Raising a 2-RDM bound without knowing the answer: 7 electrons in 7 orbitals of the radical cation of ethynol with its C1–C2–O angle at 120°

C₂H₂O⁺, the radical cation of ethynol (SMILES C#CO, with its heavy atoms numbered from the left), with its C1–C2–O angle set to 120°. It lies in the xy plane. Bond lengths in Å: C1–C2 1.24; C2–O 1.22; O–H5 0.99. We keep 7 electrons in 7 localized ROHF/cc-pVDZ orbitals of the doublet, and freeze the other 14. Filled in the mean field: 1 = σ(O–H5), 2 = πz(C2–O), 3 = π(C1–C2). Half filled: 4 = πz(C1–C2). Empty: 5 = π*(C1–C2), 6 = πz*(C1–C2), 7 = σ*(O–H5).

H = Σ h_pq E_pq + ½ Σ (pq|rs)(E_pq E_rs − δ_qr E_ps), where E_pq = a_p†a_q + b_p†b_q, and a and b annihilate up and down electrons. Our bounds are for this finite model, defined by these rounded integrals, with h_pq = h_qp, (pq|rs) = (qp|rs) = (rs|pq) and all others zero. Repulsion integrals under 8 were replaced by their mean field. All energies are in millihartree.
h11 = −4085, h22 = −3675, h33 = −2889, h44 = −2693, h55 = −2462, h66 = −2700, h77 = −2657, h13 = −29, h15 = −16, h17 = −481, h24 = 186, h26 = −123, h35 = 206, h37 = −7, h46 = 356, h57 = 10
(11|11) = 868, (11|22) = 594, (11|33) = 273, (11|44) = 271, (11|55) = 246, (11|66) = 343, (11|77) = 697, (22|22) = 646, (22|33) = 342, (22|44) = 334, (22|55) = 308, (22|66) = 426, (22|77) = 480, (33|33) = 510, (33|44) = 414, (33|55) = 478, (33|66) = 463, (33|77) = 243, (44|44) = 498, (44|55) = 452, (44|66) = 436, (44|77) = 237, (55|55) = 519, (55|66) = 440, (55|77) = 220, (66|66) = 520, (66|77) = 292, (77|77) = 669
(12|12) = 44, (14|14) = 8, (16|16) = 10, (17|17) = 169, (24|24) = 58, (26|26) = 77, (27|27) = 17, (34|34) = 16, (35|35) = 144, (36|36) = 28, (45|45) = 16, (46|46) = 102, (56|56) = 19
(11|13) = −24, (11|15) = 16, (11|17) = 110, (11|24) = −120, (11|26) = 102, (11|35) = −47, (11|37) = 19, (11|46) = −91, (22|17) = 142, (22|24) = −100, (22|26) = 73, (22|35) = −53, (22|46) = −100, (33|13) = 12, (33|17) = 33, (33|24) = 45, (33|26) = −59, (33|35) = −56, (33|37) = −17, (33|46) = −19, (44|13) = 8, (44|17) = 44, (44|24) = 45, (44|26) = −13, (44|35) = 55, (44|37) = −13, (44|46) = 63, (55|13) = 10, (55|17) = 32, (55|24) = 49, (55|26) = −37, (55|35) = 26, (55|37) = −17, (55|46) = 41, (66|13) = 10, (66|17) = 60, (66|24) = 28, (66|26) = −54, (66|35) = −54, (66|37) = −12, (66|46) = −43, (77|13) = −22, (77|15) = 13, (77|24) = −89, (77|26) = 75, (77|35) = −38, (77|37) = 25, (77|46) = −69
(12|14) = −18, (12|16) = 19, (12|27) = 22, (12|47) = −9, (12|67) = 11, (14|16) = −9, (14|27) = −9, (16|27) = 10, (17|24) = −39, (17|26) = 41, (17|37) = −10, (17|46) = −25, (23|36) = −9, (23|56) = 9, (24|26) = −55, (24|35) = 9, (24|46) = 29, (26|35) = 36, (26|46) = 13, (27|67) = 8, (34|45) = 8, (34|56) = 14, (35|46) = 87, (35|57) = −10, (36|45) = 11, (36|56) = −14

We want a good lower bound on the energy E of the lowest doublet, and will compare with a trial state only at the end. The variational 2-RDM (two-electron reduced density matrix) lower bound, or bootstrap, is a semidefinite program. Its unknowns are the one- and two-body moments (expectation values), and it minimizes ⟨H⟩ under conditions that the true state meets. The moments that it finds, the minimizer, need not be those of any state. They can be taken real, and averaged over spin rotations and the changes of orbitals' signs that leave H unchanged. For an open shell, averaging over rotations makes the program smaller but the bound weaker. We start with the sum rules ⟨N⟩ = 7, ⟨E_pq N⟩ = 7⟨E_pq⟩ and ⟨S²⟩ = ¾, and with ⟨O†O⟩ ≥ 0 for every O that removes two electrons (the P condition), adds two (Q) or moves one (G). At each step we try further conditions, going on to larger ones, up to a limit, if none gains much. We shortlist them by their results, and from that list keep the cheapest that gains at least three quarters as much as the best.

For orbital 1, say, α1 = a1†a1, β1 = b1†b1, α1′ = 1 − α1, n1 = E11, m1 = 2 − n1, q1 = n1 − 1, S1 is its spin, and z1, s1 and d1 project on zero, single and double occupation. Numbers are computed in floating point unless they are called proved. Proved bounds are rounded outwards. Unproved energies and gains can be off by 1 in their last digit, as we round them so that they add up. Working uses the printed numbers, an expectation value given without working uses the unrounded moments, and a 0 may be a small number rounded.

Step 1. P, Q and G give −15355.234. We show a few of the moments, rounded, in units of 10⁻⁴.
moment | meaning | minimizer
m3 | holes in π(C1–C2) | 1167
n5 | electrons in π*(C1–C2) | 1074
m2 | holes in πz(C2–O) | 525
m3n5 | holes in π(C1–C2) times electrons in π*(C1–C2) | 1881
m2n6 | holes in πz(C2–O) times electrons in πz*(C1–C2) | 706
m3n6 | holes in π(C1–C2) times electrons in πz*(C1–C2) | 534
S3·S5 | spin correlation of π(C1–C2) and π*(C1–C2) | −186
S4·S6 | spin correlation of πz(C1–C2) and πz*(C1–C2) | −177
S4·S5 | spin correlation of πz(C1–C2) and π*(C1–C2) | 166
E53² | a pair from π(C1–C2) to π*(C1–C2) | −3656
E53E64 | electrons from π(C1–C2) to π*(C1–C2) and from πz(C1–C2) to πz*(C1–C2) | −2225
E62² | a pair from πz(C2–O) to πz*(C1–C2) | −1717

Erdahl's T1 condition is ⟨O†O + OO†⟩ ≥ 0 for any sum O of products of three annihilators. The three-body terms cancel. T2 is like T1, but for products of a creator followed by two annihilators. The negative eigenvalues of the whole T1 matrix, over spin orbitals, add up to −3772 in those units, with most weight on products of the orbitals 236 (12%), 246 (10%), 345 (8%) and 127 (7%). Those of T2 add up to −15489, led by 5†26 (3%), 6†56 (3%), 6†36 (3%) and 6†46 (3%).

To find the numbered tests, we scan thousands of simple inequalities at the minimizer, and pick a few that it breaks, favouring short ones with a large estimated gain.

(1) The spin of πz(C1–C2) can couple to π*(C1–C2) only while that holds one electron, and S4·S5 is −¾ in a singlet and ¼ in a triplet. So S4·S5 ≤ ¼ s5.
⟨¼ s5 − S4·S5⟩ = ¼(335) − 166 ≈ −82, which is impossible.

(2) An odd number of electrons in σ(O–H5), πz(C2–O) and σ*(O–H5) leaves a net spin. With Y = m1 + m2 − n7 − 1 and T = S1 + S2 + S7, Y + 2Tz is odd, so its square is at least 1, and averaging over rotations gives 3Y² + 4T² ≥ 3.
⟨Y²⟩ = ⟨1 − m1 − m2 + 3 n7 + 2 z1 + 2 z2 + 2 d7 + 2 m1m2 − 2 m1n7 − 2 m2n7⟩ = 10000 − 186 − 525 + 3(218) + 2(77) + 2(177) + 2(88) + 2(61) − 2(332) − 2(248) = 9589
⟨T²⟩ = ⟨¾ s1 + ¾ s2 + ¾ s7 + 2 S1·S2 + 2 S1·S7 + 2 S2·S7⟩ = ¾(33) + ¾(172) + ¾(43) + 2(−20) + 2(−23) + 2(20) = 140
⟨3Y² + 4T² − 3⟩ = 3(9589) + 4(140) − 30000 = −673, which is impossible.

Braces limit O to some orbitals. Three sets in braces give the orbitals for each of O's three factors. Doublet or quartet limits O to that spin. We can ask that a few orbitals have a positive reduced density matrix, with only the electron numbers and spins that the other orbitals can complete. Its higher moments are new unknowns, shared with any other condition on those orbitals. A triangle inequality says that the probabilities of an occupation pattern on three spin orbitals and of its opposite have a nonnegative sum.
A condition's cost is its number of Lagrange multipliers: one for an equation or inequality, and r(r + 1)/2 for each spin block with r rows, which makes 3724 for P, Q and G. Its least eigenvalue is that of its matrix at the current minimizer, in the moments' units, with a row for each distinct product of operators. Its gain is the rise in the bound when we add it and solve again. A density matrix has a row for each allowed state. Higher moments are chosen to make the least eigenvalue as large as possible, even where kept conditions share them.
To search for good orbitals for a type of condition, we estimate the gains of many choices, solve with up to three of the most promising, and list the best. Other candidates may just take the orbitals of a numbered test. In all we solve with 15 conditions, and list 8.
condition | cost | least eigenvalue | gain
density matrix of {4,5} | 15 | −41 | 0.173
(2) for every choice of orbitals | 35 | – | 2.046
(1) for every choice of orbitals | 42 | – | 0.335
density matrix of {2,4,6} | 105 | −11 | 3.290
quartet T2 on {2,6}†{2,4,5,6}{3,4,5,6} | 210 | −99 | 1.954
T1 on {2,3,4,6} | 220 | −113 | 2.786
T2 on {4,6}†{3,5}{2,3,4,6} | 570 | −148 | 3.025
all triangle inequalities | 728 | −72 | 2.346
We keep the density matrix of {2,4,6}, and the bound rises to −15351.944.

Step 2. From here on we mostly pick moments that have changed a lot, or that a test below depends on.
moment | meaning | last minimizer | minimizer
m1n7 | holes in σ(O–H5) times electrons in σ*(O–H5) | 332 | 349
S1·S2 | spin correlation of σ(O–H5) and πz(C2–O) | −20 | −36
S2·S4 | spin correlation of πz(C2–O) and πz(C1–C2) | −83 | 5
S4·S7 | spin correlation of πz(C1–C2) and σ*(O–H5) | 9 | −72
E53 | an electron from π(C1–C2) to π*(C1–C2) | 706 | 736

The negative eigenvalues of T2 add up to −12710, led by 5†26 (3%), 4†35 (3%), 5†45 (3%) and 6†56 (3%).

(3) An odd number of electrons in σ(O–H5), πz(C2–O) and σ*(O–H5) leaves a net spin. With Y = m1 + m2 − n7 − 1 and T = S1 + S2 − S7, Y + 2Tz is odd, so 3Y² + 4T² ≥ 3.
⟨Y²⟩ = ⟨1 − m1 − m2 + 3 n7 + 2 z1 + 2 z2 + 2 d7 + 2 m1m2 − 2 m1n7 − 2 m2n7⟩ = 10000 − 196 − 461 + 3(213) + 2(82) + 2(119) + 2(87) + 2(83) − 2(349) − 2(216) = 9594
⟨T²⟩ = ⟨¾ s1 + ¾ s2 + ¾ s7 + 2 S1·S2 − 2 S1·S7 − 2 S2·S7⟩ = ¾(33) + ¾(223) + ¾(39) + 2(−36) − 2(−22) − 2(27) ≈ 139
⟨3Y² + 4T² − 3⟩ = 3(9594) + 4(139) − 30000 = −662, which is impossible.

(4) The spin of σ(O–H5) can't pair fully with πz(C2–O) and σ*(O–H5) at once. They have spin j ≤ 1, and its product with a spin ½ is at least −(j + 1)/2. So S1·(S2 + S7) ≥ −s1.
⟨s1 + S1·S2 + S1·S7⟩ = 33 + (−36) + (−22) = −25, which is impossible.

T2′ extends T2 by letting each of its two squares add its own single annihilators, on any of the same orbitals, to O. Occupation probabilities are only the diagonal of a density matrix: each pattern of up and down electrons on the orbitals gets a nonnegative probability.
We solve with 21 conditions, and list 9.
condition | cost | least eigenvalue | gain
(3) alone | 1 | – | 0.346
(4) alone | 1 | – | 0.194
occupation probabilities of {3,4,5} | 36 | −2.0 | 0.140
density matrix of {4,5,6} | 105 | −16 | 1.021
(3) for every choice of orbitals | 105 | – | 0.499
quartet T2 on {3,4,5,6} | 300 | −48 | 1.195
T2′ on {3,4,5} | 606 | −160 | 0.765
quartet T2 on {3,4,5,6}†{2,4,5,6}{3,4,5,6} | 820 | −75 | 1.944
T2 on {4,5,6}†{3,4,5}{3,5,6} | 1074 | −172 | 1.981
We keep quartet T2 on {3,4,5,6}†{2,4,5,6}{3,4,5,6}, and the bound rises to −15350.000.

Step 3.
moment | meaning | last minimizer | minimizer
m1n7 | holes in σ(O–H5) times electrons in σ*(O–H5) | 349 | 352
S3·S4 | spin correlation of π(C1–C2) and πz(C1–C2) | −33 | 12
S4·S7 | spin correlation of πz(C1–C2) and σ*(O–H5) | −72 | −104
S5·S6 | spin correlation of π*(C1–C2) and πz*(C1–C2) | −127 | −76
E64 | an electron from πz(C1–C2) to πz*(C1–C2) | −737 | −756

The negative eigenvalues of T2 add up to −10578, led by 6†37 (3%), 7†47 (3%), 5†45 (2%) and 4†17 (2%).

(5) W = S4·S7 − 2 S2·S7 vanishes unless σ*(O–H5) has an unpaired electron. If only orbital 4 has one too, W ≥ −¾, and if only 2 has, W ≥ −½. If both have, W is −¼ in the quartet and ¼ ± ½√7 in the doublets. So, rounding down, W ≥ −(9/8) s7.
⟨(9/8) s7 + S4·S7 − 2 S2·S7⟩ = (9/8)(40) + (−104) − 2(27) = −113, which is impossible.

(6) This tests the spins and occupations of σ(O–H5), πz(C2–O) and σ*(O–H5) with the T1 operators u = a1a2b7 and v = b1a2a7, writing (u,v) for ⟨u†v + vu†⟩.
(u,u) = ⟨α1α2β7 + α1′α2′β7′⟩ = ⟨½ n7 + ¼ m1m2 − ¼ m1n7 − ¼ m2n7 + ⅓ S1·S2 − ⅓ S1·S7 − ⅓ S2·S7⟩ = ½(219) + ¼(84) − ¼(352) − ¼(219) + ⅓(−36) − ⅓(−21) − ⅓(27) = −26.25, which is already impossible
(v,v) = ⟨β1α2α7 + β1′α2′α7′⟩ = ⟨½ n7 + ¼ m1m2 − ¼ m1n7 − ¼ m2n7 − ⅓ S1·S2 − ⅓ S1·S7 + ⅓ S2·S7⟩ = ½(219) + ¼(84) − ¼(352) − ¼(219) − ⅓(−36) − ⅓(−21) + ⅓(27) = 15.75
(u,v) = ⟨−a1†b7†b1a7⟩ = ⟨⅔ S1·S7⟩ = ⅔(−21) = −14
For O = 2u + v, (O,O) = 4(−26.25) + 15.75 + 4(−14) ≈ −145, which is impossible.

We solve with 15 conditions, and list 8.
condition | cost | least eigenvalue | gain
(5) alone | 1 | – | 0.123
(6) alone | 1 | – | 0.713
(6) with any coefficients | 3 | −30 | 0.795
quartet T2 on {1,4,6,7} | 300 | −61 | 0.703
T2′ on {1,2,7} | 606 | −25 | 0.326
all triangle inequalities | 728 | −50 | 0.915
T2 on {1,4,5,6,7}†{7}{1,2,3,7} | 750 | −44 | 0.841
density matrix of {3,4,5,6} | 943 | −3.7 | 4.809
We keep the density matrix of {3,4,5,6}, and the bound rises to −15345.191.

Step 4.
moment | meaning | last minimizer | minimizer
d6 | πz*(C1–C2) doubly occupied | 93 | 65
n6n7 | electrons in πz*(C1–C2) times electrons in σ*(O–H5) | 297 | 299
S4·S5 | spin correlation of πz(C1–C2) and π*(C1–C2) | 153 | 20
S4·S7 | spin correlation of πz(C1–C2) and σ*(O–H5) | −104 | 7
E43E56 | electrons from π(C1–C2) to πz(C1–C2) and from πz*(C1–C2) to π*(C1–C2) | −346 | −221

The negative eigenvalues of T1 add up to −1558, led by 127 (9%), 147 (9%), 137 (8%) and 236 (6%). Those of T2 add up to −6689, led by 6†17 (3%), 6†37 (3%), 7†56 (3%) and 3†26 (2%).

(7) An orbital that is empty or doubly occupied acts as a spin ½ (Anderson's pseudospin), which adding a pair flips. W = ¼[(n6 − 1)(n7 − 1) + (E67² + E76²)] is a product of the pseudospins of πz*(C1–C2) and σ*(O–H5). It is ¼ or −¾ if neither is singly occupied, and otherwise 0. So W ≤ ¼(1 − s6).
⟨¼(1 − s6) − W⟩ = ⟨¼ n7 + ½ d6 − ¼ n6n7 − ½ E76²⟩ = ¼(223) + ½(65) − ¼(299) − ½(61) = −17, which is impossible.

Three-positivity is ⟨O†O⟩ ≥ 0 for every O with terms of degree one and three, with the three-body moments as new unknowns.
We solve with 35 conditions, and list 12. From a long list like this one we also drop some at random, but never the best of all.
condition | cost | least eigenvalue | gain
(7) alone | 1 | – | 0.039
T2′ on {1,4} | 81 | −14 | 0.009
density matrix of {1,2,7} | 105 | −1.4 | 0.634
T2 on {1,2,4,5,6,7}†{1,7}{2,7} | 1074 | −35 | 0.855
three-positivity on {1,2,7} | 1094 | −14 | 0.588
density matrices of {1,2,6,7} and {1,4,6,7} | 1886 | −1.4 | 1.902
T1 on {1,2,3,4,6,7} | 2695 | −44 | 2.261
T2′ on {1,2,6,7} | 2928 | −54 | 0.962
T2 on {1,3,5,6,7}†{1,2}{1,4,6,7} | 3480 | −41 | 0.990
quartet T2 on {1,2,3,4,6,7} | 4095 | −33 | 1.287
all of T1 | 6958 | −56 | 2.988
quartet T2 on {1,2,3,4,6,7}†{1,3,4,5,6,7}{2,3,4,5,6,7} | 8001 | −45 | 1.551
We keep T1 on {1,2,3,4,6,7}, and the bound rises to −15342.930.

Step 5.
moment | meaning | last minimizer | minimizer
q4 | excess electrons in πz(C1–C2) | −37 | −104
n6n7 | electrons in πz*(C1–C2) times electrons in σ*(O–H5) | 299 | 183
S1·S4 | spin correlation of σ(O–H5) and πz(C1–C2) | 23 | −8
E53² | a pair from π(C1–C2) to π*(C1–C2) | −3568 | −3593
E53E46 | electrons from π(C1–C2) to π*(C1–C2) and from πz*(C1–C2) to πz(C1–C2) | 327 | 311

The negative eigenvalues of T1 add up to −899, led by 135 (8%), 235 (7%), 137 (7%) and 157 (6%). Those of T2 add up to −4135, led by 5†35 (4%), 6†35 (3%), 7†35 (3%) and 5†56 (3%).

We solve with 12 conditions, and list 7.
condition | cost | least eigenvalue | gain
occupation probabilities of {1,5,7} | 36 | −0.08 | 0.002
all triangle inequalities | 728 | −1.3 | 0.001
density matrix of {1,3,5,7} | 943 | −0.90 | 0.367
density matrices of {1,3,5,7} and {3,4,5,7} | 1886 | −0.94 | 0.423
quartet T2 on {1,2,3,5,6,7} | 4095 | −21 | 0.282
all of T1 | 6958 | −57 | 0.727
quartet T2 | 10878 | −45 | 0.551
We keep all of T1, and the bound rises to −15342.203.

We stop here, as the conditions' gains have become small next to their total so far.

How much is still missing? The bound has risen by 13.031, while the sum of T2's negative eigenvalues, in units of 10⁻⁴, has gone from −15489 to −927. But that sum can't see what T2 itself misses, so a small one doesn't mean a small gap. To know, we need an upper bound.
A configuration lists the number of electrons in each orbital. The upper bound comes from a trial state, here the lowest doublet eigenvector, at −15338.238. Its main configurations, with their weights rounded down, are 2221000 91.4%, 2201200 3.1%, 2210110 1.4%, 2122000 0.58%, 0221002 0.57%, 2211100 0.53%. So the gap was 16.996 and is now 3.965, with 77% of it closed.

These five additions cost 11521. Leaving out each addition in turn would lose 0.645, 0.000, 2.396, 0.000 and 0.727. So T1 on {1,2,3,4,6,7}, for one, could now be dropped. For comparison, P, Q and G would leave 6.905 with all of T1 at a cost of 6958, or 1.372 with all of T2′ at a cost of 74781.

For the member of the multiplet with Sz = S, which S₊ annihilates, instead of the average over rotations, P, Q and G alone would cost 10675 and leave an energy gap of 7.082.

For the conditions that we kept, the Lagrange multipliers write H as a constant plus terms with nonnegative expectation values (a sum-of-squares certificate, too long to print). Rounding them and the trial state, checking in exact arithmetic and rounding the result outwards proves −15342.203 ≤ E ≤ −15338.237.
Evaluating the certificate in the trial state shows where the remaining gap is, rounded so as to add up: 0.163 in P, 0.308 in Q, 1.496 in G, 0.445 in the density matrix of {2,4,6}, 0.453 in the density matrix of {3,4,5,6} and 1.100 in all of T1. The other conditions have under 0.001 each.